A donor in a square quantum well in a strong magnetic field

A unit charge sits at the origin, and the electron is kept to 0 < z < 1 by hard walls, with no image forces. In effective atomic units the nonrelativistic electron has H = ½(p + A)² − 100 − 1/r, with A = 100(−y, x, 0), so B = 200, and the lowest Landau level is at 0. In the 3D continuum, enclose E, the lowest level with L_z = 0.

Bounds, including those on constants and percentages, are rounded outwards (lower ones down, upper ones up), as are the least and greatest depths. Gaps and percentages come from the printed numbers.

Since 1/r ≤ 1/z, one-dimensional hydrogen gives E ≥ −1/2. Binding is measured from the empty well's lowest level, ½π² ≈ 4.934802.

The Landau level n costs 200n. Let Vₙ(z) be the attraction's element between levels 0 and n. A unit charge at the origin has V₀ = 10·g, with ζ = 10·|z| and g = √π exp(ζ²) erfc ζ. That peaks at √(100π) ≤ 17.8, where (Vₙ/V₀)² = 1/4, 9/64 and 25/256 for n = 1, 2, 3, and falls as 1/|z| − 0.005/|z|³. On n ≥ 1, a computed matrix norm gives 1/r ≤ 1.61n√B, so the attraction and E use at most 1.61/√200 + 4.9349/200 ≤ 0.14 of those levels' cost. Completing the square on them puts E between the lowest levels of the 1D wells V₀ and
  W = V₀ + Y/0.86,  Y = Σ Vₙχₙ over all n ≥ 1.
Freezing z gives χₙ = Vₙ/(200n), and Schur's test allows the smoothed χₙ = (200n + ½p_z²)⁻¹Vₙ, taken on the whole line. The table's Y is summed from unrounded Vₙ.
z | axial attraction | V₀ | V₁ | V₂ | frozen Y | smoothed Y
0 | ∞ | 17.7 | 8.86 | 6.6 | 0.69 | 0.35
0.025 | 40.0 | 13.7 | 5.18 | 3.2 | 0.18 | 0.14
0.05 | 20.0 | 10.9 | 3.18 | 1.7 | 0.060 | 0.064
0.1 | 10.0 | 7.58 | 1.37 | 0.50 | 0.010 | 0.014
0.2 | 5.00 | 4.53 | 0.370 | 0.072 | 7.0e-4 | 0.0011
0.5 | 2.00 | 1.96 | 0.0358 | 0.0018 | 6.4e-6 | 7.4e-6

The nodes of u″ = −q²u, q² = 2(depth + ε), count the levels below ε. Take ε = 2.33 with the frozen W's greatest depth in each step, and ε = 2.75 with V₀'s least. Start from u(0) = 0, and carry q and u′/u unrounded.
z | greatest | q | final u′/u | least | q | final u′/u
0 to 0.08 | 18.6 | 6.47 | 11.4 | 8.65 | 4.77 | 11.9
0.08 to 0.12 | 8.7 | 4.70 | 7.17 | 6.69 | 4.35 | 7.51
0.12 to 0.16 | 6.72 | 4.25 | 4.99 | 5.42 | 4.04 | 5.26
0.16 to 0.2 | 5.44 | 3.94 | 3.63 | 4.51 | 3.81 | 3.86
0.2 to 0.23 | 4.54 | 3.71 | 2.90 | 4.01 | 3.68 | 3.09
0.23 to 0.27 | 4.03 | 3.57 | 2.14 | 3.48 | 3.53 | 2.30
0.27 to 0.31 | 3.5 | 3.41 | 1.54 | 3.07 | 3.41 | 1.68
0.31 to 0.36 | 3.09 | 3.29 | 0.920 | 2.68 | 3.30 | 1.04
0.36 to 0.4 | 2.69 | 3.17 | 0.498 | 2.42 | 3.22 | 0.601
0.4 to 0.45 | 2.44 | 3.09 | 0.0169 | 2.16 | 3.13 | 0.103
0.45 to 0.5 | 2.18 | 3.00 | −0.437 | 1.95 | 3.07 | −0.369
0.5 to 0.57 | 1.97 | 2.93 | −1.08 | 1.72 | 2.99 | −1.03
0.57 to 0.65 | 1.74 | 2.85 | −1.91 | 1.51 | 2.92 | −1.88
0.65 to 0.75 | 1.53 | 2.78 | −3.37 | 1.31 | 2.85 | −3.37
0.75 to 1 | 1.33 | 2.71 | −3900 | 0.995 | 2.74 | 1190 (after a node)
With 0 and 1 nodes, 2.33 ≤ E ≤ 2.75.

With fine steps, and χ₁ to χ_N smoothed and used in the trial f(z)(|0⟩ + Σχₙ|n⟩):
N | lower | upper | gap/binding | seconds
0 | 2.56207 | 2.56286 | 0.033% | 0.08
1 | 2.56194 | 2.56274 | 0.034% | 0.08
Relative gaps use the electron's binding energy at the best upper bound, 2.372062. The adiabatic approximation, which keeps V₀ alone, has its level between 2.56267 and 2.56286. So the fine steps account for a gap of at most 0.0081%, and that approximation misses at most 0.034% of the binding. The binding energy is overstated 2.3 times by 1/r ≤ 1/z.

The adiabatic state has ⟨V₀⟩ ≈ 2.45, ⟨z⟩ ≈ 0.47 and √⟨z²⟩ ≈ 0.509 (uncertified), and rms distance from the axis √(2/200) ≈ 0.100.

Varying L_z:
L_z | lower | upper
0 | 2.56194 | 2.56274
−1 | 2.68016 | 2.68053
−2 | 2.77025 | 2.77051
−3 | 2.84422 | 2.84443
−4 | 2.90743 | 2.90761
−5 | 2.96282 | 2.96298